The mixture A₂₀B₂ in a one-dimensional trap, with contact forces

20 bosons A of mass 1 and two bosons B of mass 2 move in ℝ, each with p²/2m + ½mx² (ħ = ω = 1). A pair at distance r has V = 0.1δ(r) for AA, V = −0.4δ(r) for AB and V = −0.2δ(r) for BB. E is the ground-state energy.

Bounds, including those on the pairs' levels, are rounded outwards (lower ones down, upper ones up). The gap and percentages come from the printed numbers.

The total mass is 20 + 4 = 24. Post's identity makes H − 1/2 a sum of pair terms ½wp² + ½kr² + V, with k = mm′/24 and w = (m + m′)²/(24mm′). For gδ(r) the lowest level is η√(wk), where 2Γ(¾ − η/2)/Γ(¼ − η/2) = −γ and γ = g/(w³k)^¼.
pair | number | k | w | √(wk) | γ | η | level ≥
AA | 190 | 1/24 | 1/6 | 0.08333 | 0.8485 | 0.8506 | 0.0708
AB | 40 | 1/12 | 3/16 | 0.1250 | −2.6128 | −3.3779 | −0.4223
BB | 1 | 1/6 | 1/6 | 0.1667 | −1.200 | −0.5937 | −0.0990
So E ≥ 0.5 + 190 × 0.0708 − 40 × 0.4223 − 0.0990 = −3.0390.

The internal kinetic energy of A₂₀ and B₂ can be reshared, since any normalized mix of pᵢ − P/N, pⱼ − P′/N′ and two species' relative momentum is conjugate to r, with P and P′ their total momenta. A share s from N bosons of total mass M gives like pairs w = 4s/M, and n unlike pairs √w = Σ√(s(N − 1)²/Mn) + √((M + M′)²/24MM′n). A gives 0.34 (was 5/6) to AA and 0.66 (was 1/6) to AB; B gives 0.84 (was 5/6) to AB and 0.16 (was 1/6) to BB (70 ms to optimize).
pair | w, rounded down | √(wk) | γ | η | level ≥
AA | 0.34 × 1/5 ≥ 0.068000 | 0.05323 | 1.662 | 1.0326 | 0.0549
AB | [√(0.66 × 361/800) + √(0.84 × 1/160) + √(3/400)]² ≥ 0.49673 | 0.2035 | −1.2582 | −0.6729 | −0.1370
BB | 0.16 × 1 ≥ 0.16000 | 0.1633 | −1.2373 | −0.6441 | −0.1052
Now E ≥ 0.5 + 190 × 0.0549 − 40 × 0.1370 − 0.1052 = 5.3458.

From above take exp(−½Σar²), with a = 0.029 for AA, 0.18 for AB and 0.39 for BB. A pair has ⟨r²⟩ = (1/2)R and ⟨δ⟩ = 1/√(πR), where R is its resistance in a network of conductances a. Modes within A have stiffness 20 × 0.029 + 2 × 0.18 = 0.94 and within B have stiffness 20 × 0.18 + 2 × 0.39 = 4.38. Energies are rounded up.
pair | R | (1/4)a(1/m + 1/m′) | (1/4)kR | ⟨V⟩ | all such pairs
AA | 2/0.94 ≈ 2.128 | 0.0145 | 0.0222 | 0.0387 | 14.3260
AB | (19/20)/0.94 + (1/2)/4.38 + 1/7.200 ≈ 1.264 | 0.0675 | 0.0264 | −0.2007 | −4.2720
BB | 2/4.38 ≈ 0.4566 | 0.0975 | 0.0191 | −0.1669 | −0.0503
With the centre of mass, E ≤ 10.5037.

So 5.3458 ≤ E ≤ 10.5037. The gap 5.1579 is 33% of the trial state's Σ|⟨V⟩| = 15.5, and resharing closed 62% of Post's. Gaussians of the unrounded widths overshoot the reshared levels by totals of 2.6581 for AA, 2.4388 for AB and 0.0450 for BB, leaving 0.0160 for the trial state's extra kinetic energy and rounding. Attraction wins, as E is below the free 11.

Changing only AB gives:
V for AB | A's share to AB | Post | reshared | upper
0.4δ(r) | 0.28 | 19.625 | 19.802 | 23.690
−0.2δ(r) | 0.46 | 10.149 | 11.650 | 14.339
−0.8δ(r) | 0.86 | −54.371 | −12.199 | 1.410